A particle in a polyiamond of 16 triangles

▲A ▼B ▲C ▼D ▲E ··
▼F ▲G ▼H ▲I ▼J ▲K
▲L ▼M ▲N ▼O ▲P ··

These equilateral triangles of side 1 are joined along their common edges. Bound the lowest eigenvalue λ₁ of the continuum −∇² with hard walls. How fast do the bounds converge?

Bounds are rounded outwards (lower ones down, upper ones up), and the tabulated levels μ are rounded down. Gaps and errors come from the printed numbers.

The area is 4√3, so Faber–Krahn gives λ₁ ≥ 2.622. Along the three lattice directions, chord lengths ℓ are at most (3, 3, 3) in C, G, H, I, M, N and O; (3, 3, 2) in A, B, D, E, F and J; (3, 3, 1) in L and P. Each chord costs at least π²/ℓ², |∇ψ|² is 2/3 of the three squared derivatives' sum, and no triangle, listed or not, has a smaller Σ1/ℓ² than the first, so λ₁ ≥ (2π²/3)(1/9 + 1/9 + 1/9) ≥ 2.193.

Crouzeix–Raviart functions are linear on each triangle and match only at edge midpoints. Their lowest level μ obeys μu = 16u − 4s, where s sums u over the other edges of an edge's two triangles. By Collatz–Wielandt, the largest s/u for any positive u on the 18 inner edges bounds μ from below:

edge | u | s | s/u ≤
AB | 21 | 23 + 45 = 68 | 3.239
AF | 23 | 21 + 54 = 75 | 3.261
BC | 45 | 21 + 46 + 83 = 150 | 3.334
CD | 46 | 45 + 83 + 26 = 154 | 3.348
CH | 83 | 45 + 46 + 90 + 97 = 278 | 3.350
DE | 26 | 46 + 41 = 87 | 3.347
EJ | 41 | 26 + 75 + 35 = 136 | 3.318
FG | 54 | 23 + 90 + 66 = 179 | 3.315
GH | 90 | 83 + 54 + 66 + 97 = 300 | 3.334
GM | 66 | 54 + 90 + 33 + 44 = 221 | 3.349
HI | 97 | 83 + 90 + 75 + 77 = 325 | 3.351
IJ | 75 | 41 + 97 + 77 + 35 = 250 | 3.334
IO | 77 | 97 + 75 + 48 + 38 = 258 | 3.351
JK | 35 | 41 + 75 = 116 | 3.315
LM | 33 | 66 + 44 = 110 | 3.334
MN | 44 | 66 + 33 + 48 = 147 | 3.341
NO | 48 | 77 + 44 + 38 = 159 | 3.313
OP | 38 | 77 + 48 = 125 | 3.290

So μ ≥ 16 − 4×258/77 = 200/77, from IO. Liu's bound 1/λ₁ ≤ 1/μ + (0.1893h)² allows for what such functions miss on triangles of side h. With h = 1 it gives λ₁ ≥ 2.376. From above, take a continuous piecewise linear ψ with these values on the lattice with h = 1/2, where dots lie on the wall:

     ·   ·   ·   ·   ·
   ·   6  10  10   7   ·
 ·   6  14  18  15   8   ·
   ·  11  19  19  12   4   ·
     ·  12  16  12   ·   ·   ·
   ·   4   8   8   4   ·
 ·   ·   ·   ·   ·   ·   ·

With Σψ² = 2837 and Σψψ′ = 6892 over neighbouring pairs, λ₁ ≤ 32(8511 − 6892)/(8511 + 6892) ≤ 3.364. On finer meshes, the same two methods give:

h | edges | μ | lower | upper | gap/upper | time
1/2 | 84 | 2.92349 | 2.8488 | 3.3560 | 15% | 6 ms
1/4 | 360 | 3.02263 | 3.0023 | 3.1690 | 5.3% | 10 ms
1/8 | 1488 | 3.059395 | 3.05416 | 3.11217 | 1.9% | 30 ms
1/16 | 6048 | 3.073362 | 3.07204 | 3.09342 | 0.69% | 0.2 s (also bounding λ₂ to λ₅)

Given λ₂ ≥ 7.49 from the last mesh, Lehmann–Goerisch with 1177 quartic functions narrows this to 3.082574 ≤ λ₁ ≤ 3.082646.

Against λ₁ ≈ 3.08261, halving h divides the lower bound's error by 2.91, 2.82 and 2.69 in turn, and the upper bound's by 3.16, 2.92 and 2.73. The widest corner is 300°, where ψ grows as r^(3/5), so the factor should tend to 2^(6/5) = 2.30 rather than 4.